One electron on the bare nuclei of C₂H₈P₂ (SMILES CC(P)P)

The 12 nuclei of C₂H₈P₂ are fixed by this idealized Z-matrix, in bohr and degrees:
C1
C2 C1 2.9
P3 C2 3.55 C1 110
P4 C2 3.55 C1 111 P3 125
H5 C1 2.05 C2 111 P3 60
H6 C1 2.05 C2 112 P3 −60
H7 C1 2.05 C2 111 P3 175
H8 C2 2.05 C1 109 H5 −60
H9 P3 2.65 C2 97 C1 75
H10 P3 2.65 C2 96 C1 170
H11 P4 2.65 C2 97 C1 45
H12 P4 2.65 C2 97 C1 −50
One nonrelativistic electron in ℝ³ has H = −½Δ − Σ Zᵢ/rᵢ in atomic units. We enclose the deepest levels of this ion, C₂H₈P₂⁴⁹⁺.

Bounds are rounded outwards (lower ones down, upper ones up). Percentages come from the printed numbers.

Near a nucleus Z, the other 11 attract by Φ + U₁ + U₂ + …, where the multipole Uₗ has the angular mean square (Mₗrˡ)²/(2l+1), so M₁ is the field. Its 1s level should be near e = −Z²/2 − Φ. Distances are shown rounded, but all sums use them unrounded.
P3: Φ = 6/5.30 + 6/3.55 + 15/5.90 + 1/5.65 + 1/5.68 + 1/7.14 + 1/4.65 + 2×1/2.65 + 1/7.87 + 1/6.33 ≈ 7.113, so e ≈ −119.613. The fields, 0.48 from C2, 0.43 from P4, 0.21 from C1, 0.14 from H9 and 7 more, combine to M₁ = 1.18; M₂ = 0.165 and M₃ = 0.056.
P4: Φ = 6/5.33 + 6/3.55 + 15/5.90 + 1/7.17 + 1/5.80 + 1/5.69 + 1/4.53 + 1/5.81 + 1/5.70 + 2×1/2.65 ≈ 7.170, so e ≈ −119.670. The fields, 0.48 from C2, 0.43 from P3, 0.21 from C1, 0.14 from H11 and 7 more, combine to M₁ = 1.16; M₂ = 0.168 and M₃ = 0.057.

Cutting space into disjoint balls and their exterior, with Neumann conditions, lowers every level. For a nucleus alone in a ball of radius d, the slopes of hydrogen's regular s and p solutions at Zd give floors, in units of Z²: P (d = 1) has its first two levels above −0.501×225 and −0.126×225; C (d = 0.7) has no level under −0.522×36; H (d = 0.6) has no level under −2.557. In P4's ball the others attract by at most Σ Z/(distance − 1) ≈ 6/4.33 + 6/2.55 + 15/4.90 + 1/6.17 + 1/4.80 + 1/4.69 + 1/3.53 + 1/4.81 + 1/4.70 + 2×1/1.65, which rounds up to 9.4. The exterior's potential is harmonic, so it is lowest on some ball's surface. For each ball, here are that attraction, the floors under its first two levels, and the floor under the potential on its surface.
ball | others | first | second | surface
C1 | 12.6 | −31.4 | – | −21.2
C2 | 15.9 | −34.7 | – | −24.5
P3 | 9.3 | −122.1 | −37.7 | −24.3
P4 | 9.4 | −122.2 | −37.8 | −24.4
H8 (the worst H) | 14.9 | −17.5 | – | −16.6
So at most 2 levels lie under ρ = −37.8, set by P4's second level, and the ground energy is at least −122.2, against −1250 for the united atom. The balls tried give no ρ a full hartree above the 1s levels of C, so those aren't enclosed.

With that count, Temple's lower bound lies about σ²/(−37.8 − e) under the energy of a trial function with variance σ². A plain 1s has σ² ≈ M₁²/Z² + 9M₂²/2Z⁴ + 45M₃²/Z⁶. The factor 1 + Σ Uₗ(1/(lZ²) + r/((l+1)Z)), over l ≤ L, cancels those multipoles and gains about 9M₁²/4Z⁴ + 15M₂²/2Z⁶ + 525M₃²/8Z⁸.
P3: σ² ≈ 1.18²/225 + 0.165²/11250 + 0.056²/253125 ≈ 0.0062, and with every remainder bounded it is at most 0.0063, costing 0.0063/81.8 = 7.7×10⁻⁵. Polarizing gains 6.2×10⁻⁵ + 1.8×10⁻⁸ + 8.0×10⁻¹¹, and leaves σ² ≤ 2.8×10⁻⁶, 4.2×10⁻⁸, 2.8×10⁻⁸ for L = 1, 2, 3.
P4: σ² ≈ 1.16²/225 + 0.168²/11250 + 0.057²/253125 ≈ 0.0060, and with every remainder bounded it is at most 0.0060, costing 0.0060/81.9 = 7.3×10⁻⁵. Polarizing gains 6.0×10⁻⁵ + 1.9×10⁻⁸ + 8.3×10⁻¹¹, and leaves σ² ≤ 2.9×10⁻⁶, 4.0×10⁻⁸, 2.6×10⁻⁸ for L = 1, 2, 3.

Lehmann's method treats the 2 functions together: if (H−λ)(H−ρ) is negative on the span of m of them, m levels lie between λ and ρ. Terms between sites are bounded by Cauchy–Schwarz. This and Ritz's upper bounds take 0.2 s of interval arithmetic. The table has each level's enclosure without polarization, its widths before rounding as L grows, and the best enclosure.
level | near | L=0 | widths at L=1, 2, 3 | best | width/Φ
1 | P4 | [−119.669769, −119.669695] | 3×10⁻⁸, 5×10⁻¹⁰, 3×10⁻¹⁰ | [−119.669754628, −119.669754627] | 1×10⁻⁸%
2 | P3 | [−119.613512, −119.613435] | 3×10⁻⁸, 5×10⁻¹⁰, 3×10⁻¹⁰ | [−119.613497570, −119.613497569] | 1×10⁻⁸%

The P levels spread over at least 0.0562, from P4 up to P3. To more digits P3's e is in [−119.6134355, −119.6134354], so level 2 lies between 6.20×10⁻⁵ and 6.22×10⁻⁵ below it. The balls' −122.2 was 2.1% too low.